Sharing the kinetic energy among the terms of the potential −0.5/r + 10 ln r + r³ in four dimensions

In the continuum in four dimensions, H = −∇² + V(r) (ħ = 1, mass ½), with V(r) = −0.5/r + 10 ln r + r³. Bound the lowest level E for ℓ = 0, ℓ = 2 and ℓ = 4 by splitting H into three one-term problems. Errors, in brackets, are relative to the kinetic energy.

Bounds are rounded outwards (lower ones down, upper ones up), and the scaled levels ε are rounded down. Errors come from the printed numbers.

Give each term a share x of T = −∇². The lowest level of a sum is at least the sum of the lowest levels, which by scaling are 0.25ε/x for −0.5/r, 10[ε − ½ ln(10/x)] for 10 ln r and x^(3/5) ε for r³. Each ε is the level for coefficients of unit size. It depends on λ, where the centrifugal term is (λ² − ¼)/r². For −1/r, ε = −1/(1 + 2λ)². Validated node counts bound ε from below in the other cases. The best shares make ⟨T⟩ equal in the pieces' own ground states. Next, λ²/r² can have its own shares y, so that a piece's kinetic part is proportional to x(−d²/dr² − 1/(4r²)) + yλ²/r², and its own λ is λ√(y/x). The best y make the pieces agree on ⟨1/r²⟩ too. Moments are uncertified, as is a piece's slack, which is its energy in the true state minus its lowest level. Errors are measured from the middle of the true level's interval.

For ℓ = 0, λ = 1, and the true level has 2.33222 < E < 2.33223, ⟨T⟩ ≈ 6.36 and ⟨1/r²⟩ ≈ 3.61. With ε = −1/9, 1.38618 and 4.78991, equal shares give −0.083 − 3.144 + 2.478, or E ≥ −0.75 (48%), and ⟨T⟩ ≈ 0.250, 15.0 and 4.46. Shares 0.0664, 0.7936 and 0.14 give −0.41834 + 1.19300 + 1.47233, or E ≥ 2.246 (1.4%), with ⟨T⟩ ≈ 6.30, 6.30 and 6.31, and ⟨1/r²⟩ ≈ 4.20, 3.66 and 3.01. With both kinds of share:
term | x | y | own λ | ε | level | ⟨1/r²⟩ | share of slack
−0.5/r | 0.038 | 0.0853 | 1.4982 | −0.0626099 | −0.4119 | 3.62 | 10%
10 ln r | 0.752 | 0.8156 | 1.0414 | 1.40994 | 1.1614 | 3.62 | 21%
r³ | 0.21 | 0.0991 | 0.68695 | 3.94329 | 1.5459 | 3.62 | 69%
This sums to E ≥ 2.295 (0.59%), so y removes 57% of the error. The radial function exp(−½(r/b)²) has ⟨H⟩ ≈ 2/b² − 0.443113/b + 2.11392 + 10 ln b + 3.32335b³. At b = 0.564 that is 6.287 − 0.786 − 3.613 + 0.596, so E ≤ 2.49 (2.5%). The radial function exp(−½(r/b)^1.5) has ⟨H⟩ ≈ 1.038641/b² − 0.33232/b + 5.21177 + 10 ln b + 9.77778b³. At b = 0.404 that is 6.36360 − 0.82257 − 3.85163 + 0.64474, so E ≤ 2.3342 (0.031%).

For ℓ = 2, λ = 3, and the true level has 13.37008 < E < 13.37009, ⟨T⟩ ≈ 9.08 and ⟨1/r²⟩ ≈ 0.780. With ε = −1/49, 2.15784 and 10.6924, equal shares give −0.015 + 4.572 + 5.531, or E ≥ 10.08 (36%), and ⟨T⟩ ≈ 0.0459, 15.0 and 9.96. Shares 0.0237, 0.5523 and 0.424 give −0.2153 + 7.0972 + 6.3899, or E ≥ 13.271 (1.1%), with ⟨T⟩ ≈ 9.08, 9.05 and 9.04, and ⟨1/r²⟩ ≈ 0.865, 0.812 and 0.734. With both kinds of share:
term | x | y | own λ | ε | level | ⟨1/r²⟩
−0.5/r | 0.0089 | 0.0274 | 5.2638 | −0.00752521 | −0.2114 | 0.783
10 ln r | 0.39 | 0.5966 | 3.7105 | 2.33288 | 7.1078 | 0.781
r³ | 0.6011 | 0.376 | 2.3727 | 8.76249 | 6.4565 | 0.782
This sums to E ≥ 13.352 (0.20%), so y removes 82% of the error. The radial function r² exp(−½(r/b)^1.8) has ⟨H⟩ ≈ 3.017457/b² − 0.242647/b + 7.63865 + 10 ln b + 13.48b³. At b = 0.576 that is 9.09486 − 0.42126 + 2.12217 + 2.57607, so E ≤ 13.3719 (0.020%).

For ℓ = 4, λ = 5, and the true level has 22.22416 < E < 22.22417, ⟨T⟩ ≈ 12.7 and ⟨1/r²⟩ ≈ 0.428. With ε = −1/121, 2.58871 and 17.2122, equal shares give −0.01 + 8.88 + 8.90, or E ≥ 17.7 (36%), and ⟨T⟩ ≈ 0.0186, 15.0 and 16.0. Shares 0.0127, 0.393 and 0.5943 give −0.1627 + 9.7044 + 12.5962, or E ≥ 22.137 (0.69%), with ⟨T⟩ ≈ 12.8, 12.7 and 12.7, and ⟨1/r²⟩ ≈ 0.466, 0.445 and 0.416. With both kinds of share:
term | x | y | own λ | ε | level | ⟨1/r²⟩
−0.5/r | 0.0039 | 0.0142 | 9.5407 | −0.00247976 | −0.15896 | 0.425
10 ln r | 0.24 | 0.422 | 6.6301 | 2.83979 | 9.74939 | 0.428
r³ | 0.7561 | 0.5638 | 4.3176 | 14.9315 | 12.62557 | 0.428
This sums to E ≥ 22.2160 (0.064%), so y removes 91% of the error. The radial function r⁴ exp(−½(r/b)^1.9) has ⟨H⟩ ≈ 5.153158/b² − 0.202725/b + 9.272643 + 10 ln b + 19.66008b³. At b = 0.636 that is 12.73970 − 0.31875 + 4.74708 + 5.05774, so E ≤ 22.2258 (0.013%).